Positive kernels for the spin-3/2 chain with XX couplings (2/3)^(r − 1)

Each site n ∈ ℤ has a spin Sₙ of length 3/2 (ħ = 1), and

H = Σₙ Σᵣ J(r) (SˣₙSˣₙ₊ᵣ + SʸₙSʸₙ₊ᵣ),

with J(r) = (2/3)^(r − 1) for every r ≥ 1. Bound the ground-state energy per site, e, with no cut-off on the range.

Bounds are rounded outwards (lower ones down, upper ones up), and each term of a lower bound is rounded down. Gaps and percentages come from the printed numbers.

For a block of ℓ adjacent spins with total spin T, let Q(ℓ) = (Tˣ)² + (Tʸ)² ≥ 0. Summed over positions, it holds each pair at distance r < ℓ with weight 2(ℓ − r), and each [(Sˣₙ)² + (Sʸₙ)²] with weight ℓ. Since J = 1, 2/3, 4/9, 8/27, 16/81, 32/243, … is convex, the numbers a(ℓ) = [J(ℓ − 1) − 2J(ℓ) + J(ℓ + 1)]/2 are positive: a(4) = 2/81, a(5) = 4/243, a(6) = 8/729, a(7) = 16/2187, …. Per site, the sum of a(ℓ)Q(ℓ) over ℓ ≥ 4 is ½G(0) [(Sˣₙ)² + (Sʸₙ)²] + Σᵣ G(r) [SˣₙSˣₙ₊ᵣ + SʸₙSʸₙ₊ᵣ], where G equals J for r ≥ 3 and continues inwards along a straight line, G(2) = 16/27, G(1) = 20/27 and G(0) = 8/9. G is called a positive kernel because this operator is nonnegative. Odd blocks have half-integer spin and Q ≥ 1/2, so it is even at least (1/2)[a(5) + a(7) + …] ≥ 0.0148.

Taking that operator out of H leaves J − G = 7/27 at r = 1 and 2/27 at r = 2, and the self-energy −(4/9) [(Sˣₙ)² + (Sʸₙ)²]. This is the sum of the translates of

K = (7/54) (Sˣ₁Sˣ₂ + Sʸ₁Sʸ₂ + Sˣ₂Sˣ₃ + Sʸ₂Sʸ₃) + (2/27) (Sˣ₁Sˣ₃ + Sʸ₁Sʸ₃) − (4/27) [(Sˣ₁)² + (Sʸ₁)² + (Sˣ₂)² + (Sʸ₂)² + (Sˣ₃)² + (Sʸ₃)²],

and so at least K's lowest level per site. The sectors of K begin at −1.96874 for total Sᶻ = ±½ (12 states), −1.852 for ±3/2 (10), −1.568 for ±5/2 (6), −1.188 for ±7/2 (3) and −2/3 for ±9/2 (1). So e ≥ −1.9688 + 0.0148 = −1.954.

A matrix-product state of bond dimension 24, with blocks of over 49 spins bounded piecewise by Cauchy–Schwarz, gives e ≤ −1.587. It has ⟨Q(4)⟩ = 2.24, ⟨Q(5)⟩ = 3.88, ⟨Q(6)⟩ = 2.86, ⟨Q(7)⟩ = 4.36 and ⟨Q(12)⟩ = 4.60. Its Σ a(ℓ)[⟨Q(ℓ)⟩ − min Q(ℓ)] over 4 ≤ ℓ ≤ 49 is 0.23, which is 63% of the gap from −1.587 down to −1.954.

Using only blocks with ℓ ≥ 6 gives G(0), …, G(4) ≈ 0.5267, 0.4609, 0.3951, 0.3292, 0.2634, so J − G ≈ 0.5391, 0.2716, 0.1152, 0.0329. Sharing each remaining term unevenly among its copies on five spins gives

K = 0.11 (Sˣ₁Sˣ₂ + Sʸ₁Sʸ₂) + 0.15955 (Sˣ₂Sˣ₃ + Sʸ₂Sʸ₃) + 0.15955 (Sˣ₃Sˣ₄ + Sʸ₃Sʸ₄) + 0.11 (Sˣ₄Sˣ₅ + Sʸ₄Sʸ₅) + 0.09 (Sˣ₁Sˣ₃ + Sʸ₁Sʸ₃) + 0.0916 (Sˣ₂Sˣ₄ + Sʸ₂Sʸ₄) + 0.09 (Sˣ₃Sˣ₅ + Sʸ₃Sʸ₅) + 0.0576 (Sˣ₁Sˣ₄ + Sʸ₁Sʸ₄) + 0.0576 (Sˣ₂Sˣ₅ + Sʸ₂Sʸ₅) + 0.0329 (Sˣ₁Sˣ₅ + Sʸ₁Sʸ₅) + 0.02 [(Sˣ₁)² + (Sʸ₁)²] − 0.16 [(Sˣ₂)² + (Sʸ₂)²] + 0.0166 [(Sˣ₃)² + (Sʸ₃)²] − 0.16 [(Sˣ₄)² + (Sʸ₄)²] + 0.02 [(Sˣ₅)² + (Sʸ₅)²].

The lowest sectors of K begin at −1.75065 for total Sᶻ = ±½, −1.74980 for ±3/2, −1.737 for ±5/2 and −1.678 for ±7/2. So e ≥ −1.7507 + 0.0065 (odd blocks) − 0.0003 (rounding of the couplings) = −1.7445.

Below, couplings that fit in a cluster are bounded by minimizing over density matrices with equal left and right marginals. The longer ones are each set to their least value, about −2.803 J(r), or absorbed in a kernel that equals J at those distances. It is the straight line, or an optimized one that may hold any squares of weighted sums of 25 adjacent spins and reweight the odd blocks. A gap is the distance to −1.587 as a fraction of |e| ≈ 1.587.

spins | ΣJ beyond the cluster | bond by bond | gap | straight line | gap | optimized | gap | its time
3 | 1.3 | −5.926 | 273% | −1.920 | 21% | −1.796 | 13% | 0.2 s
4 | 0.89 | −4.632 | 192% | −1.846 | 16% | −1.755 | 11% | 0.6 s
5 | 0.59 | −3.515 | 121% | −1.739 | 9.6% | −1.681 | 5.9% | 24 s

Altogether −1.681 ≤ e ≤ −1.587. The lower bound comes from the table's optimized entry for five spins, by a separate certificate that is not printed. On five spins the optimized kernel leaves a gap of 0.094, 21 times smaller than the 1.928 from bounding far bonds one by one. The kernels there, and the uncertified means of SˣₙSˣₙ₊ᵣ + SʸₙSʸₙ₊ᵣ, are:

r | J | straight-line G | optimized G | mean with the optimized G | in the trial state
0 | – | 0.53 | 0.40 | – | –
1 | 1.0 | 0.46 | 0.37 | −2.295 | −2.316
2 | 0.67 | 0.40 | 0.32 | 1.761 | 1.752
3 | 0.44 | 0.33 | 0.28 | −1.671 | −1.573
4 | 0.30 | 0.26 | 0.25 | 1.521 | 1.425